Two qubits with Heisenberg exchange, and two modes with transverse coupling

With Pauli matrices X, Y, Z and untruncated oscillators a and b, in units of a's quantum,
H = Z₁ + Z₂ − 0.5(X₁X₂ + Y₁Y₂ + Z₁Z₂) + a†a + 0.5b†b + (0.3X₁ + 0.15X₂)(a + a†) + 0.5X₂(b + b†).
Bound the ground energy E from below, by sums of squares and by constraints on the ground state's moments.

Bounds are rounded outwards (lower ones down, upper ones up). Gaps and percentages come from the printed numbers, unless stated otherwise.

H is real and commutes with Z₁Z₂(−1)^(a†a + b†b). A Ritz state with up to 10 quanta gives E ≤ −2.63419694, which is S ≈ 0.134 below the uncoupled level at −2.500. Dropping the squares A†A with A = 0.3X₁ + 0.15X₂ + a and 0.5A†A with A = X₂ + b leaves −0.6125 + Z₁ + Z₂ − 0.59X₁X₂ − 0.5(Y₁Y₂ + Z₁Z₂), so E ≥ −3.1146, a gap of 3.6 S.

Any other squares A†A may be dropped too, if what remains acts on the qubits alone. Letting A combine a, a†, b, b† and qubit operators of the same symmetry gives −2.6439, closing 98% of that gap. Further terms in A, the best pair first, with the runners-up in brackets:
Z₂b and Z₂b†: −2.6362, 99.6% closed (in their place, the pair with Z₁Z₂b would reach about −2.6372 and that with X₁X₂b −2.6384).

Pruned and rounded, such a certificate is H = R + Σ Qᵢⱼvᵢ†vⱼ, with Q positive semidefinite and given by its lower triangle:
v = (X₁, iY₁, X₂, iY₂, a, a†, b, b†),
Q = [0.383; −0.346, 0.332; −0.053, 0.06, 0.752; 0.056, −0.053, −0.654, 0.587; 0.219, −0.082, 0.103, −0.046, 0.972; 0.081, −0.082, 0.047, −0.046, 0, 0.028; 0.007, 0, 0.297, −0.197, −0.024, 0.008, 0.417; −0.007, 0, 0.203, −0.197, −0.008, 0.024, 0, 0.083].
Expanding reproduces H's terms with oscillators, for example:
X₁a: 0.219 + 0.081 = 0.3
X₂a: 0.103 + 0.047 = 0.15
X₂b: 0.297 + 0.203 = 0.5
a†a: 0.972 + 0.028 = 1
b†b: 0.417 + 0.083 = 0.5
iY₁a: 0.082 − 0.082 = 0
iY₂a: 0.046 − 0.046 = 0
X₁b: 0.007 − 0.007 = 0
iY₂b: 0.197 − 0.197 = 0
ab: −0.008 + 0.008 = 0
What remains is R = −2.165 + 0.308(Z₁ − Z₂) − 0.394(X₁X₂ + Y₁Y₂) − 0.5Z₁Z₂, whose lowest eigenvalue gives E ≥ −2.666. This short version closes 93% of the first gap.

Allowing every A that is linear in the oscillators is the same as minimizing ⟨H⟩ over moments of degree 2 with all ⟨A†A⟩ ≥ 0, and gives −2.63481. An eigenstate also has ⟨[H, O]⟩ = 0, which that optimum violates. Of the most violated cases, these four gain most, with shares from unrounded bounds:
[H, X₁X₂b²] = −X₁b − X₁X₂b² + 2i(X₁Y₂b² + Y₁X₂b²) has the mean 0.059. Imposed alone, it closes 38% of what is left.
[H, X₁Z₂b] = −0.5iX₁Y₂ − i(Y₁b − Y₂b) − 0.5X₁Z₂b + 2iY₁Z₂b − 0.3i(X₁Y₂ab + X₁Y₂a†b) − i(X₁Y₂b² + X₁Y₂b†b) has the mean −0.011. Imposed alone, it closes 6.8% of what is left.
[H, Z₁X₂b] = −0.5Z₁ + i(Y₁b − Y₂b) − 0.5Z₁X₂b + 2iZ₁Y₂b − 0.6i(Y₁X₂ab + Y₁X₂a†b) has the mean −0.0088. Imposed alone, it closes 5.2% of what is left.
[H, X₁X₂b†a] = 0.5X₁a − 0.15X₁b† − 0.3X₂b† − 0.5X₁X₂b†a + 2i(X₁Y₂b†a + Y₁X₂b†a) has the mean −0.0030. Imposed alone, it closes 4.4% of what is left.
A ground state has ⟨O†[H, O]⟩ ≥ 0 as well, since O cannot lower its energy. The cases that limit the fourth moments are
O = a²: ⟨0.6X₁a†²a + 0.3X₂a†²a + 2a†²a²⟩ ≤ 0.
O = ab: ⟨0.5X₂a†b†a + 0.3X₁a†b†b + 0.15X₂a†b†b + 1.5a†b†ab⟩ ≤ 0.
O = b²: ⟨X₂b†²b + b†²b²⟩ ≤ 0.

In the table O runs over the products whose commutator fits the degree, and ⟨Oᵢ†[H, Oⱼ]⟩ is a positive matrix.
constraints | moments | lower bound | gap/S | time
degree 2: squares | 65 | −2.63481 | 0.0046 | 10 ms
and [H, O] | 65 | −2.634249 | 3.9e-4 | 10 ms
and O†[H, O] | 65 | −2.634245 | 3.6e-4 | 60 ms
degree 4: squares alone | 291 | −2.63481 | 0.0046 | 0.2 s
and O†[H, O] for O = a², ab, b² | 291 | −2.634211 | 1.0e-4 | 0.2 s
and [H, O] | 291 | −2.6341985 | 1.2e-5 | 0.3 s
and O†[H, O] | 291 | −2.63419695* | 7.5e-8 | 1 s
*Proved, but the solver was too inaccurate to tell whether these constraints give more.
Squares of degree 4 alone gain nothing, as their quartic terms cannot cancel. The solver's residuals are bounded with the ground state's ‖aᵏψ‖ ≤ 0.45ᵏ and ‖bᵏψ‖ ≤ 1, which follow from taking those powers for O. Maximizing ⟨H⟩ under the last row's constraints gives E ≤ −2.6341969 with no trial state.

With ⟨H⟩ held below the Ritz bound, the sixth row encloses these moments of the equal mixture of ground states:
moment | first row's optimum (uncertified) | proved
⟨Z₁⟩ | −0.973 | [−0.9725, −0.9724]
⟨Z₂⟩ | −0.918 | [−0.9196, −0.9195]
⟨X₁X₂⟩ | 0.073 | [0.0729, 0.0730]
⟨Y₁Y₂⟩ | −0.001 | [−0.0008, −0.0007]
⟨Z₁Z₂⟩ | 0.894 | [0.8960, 0.8961]
⟨X₁a⟩ | −0.107 | [−0.1071, −0.1070]
⟨X₂a⟩ | −0.088 | [−0.0880, −0.0879]
⟨X₂b⟩ | −0.239 | [−0.2337, −0.2336]
⟨a²⟩ | 0.045 | [0.0453, 0.0454]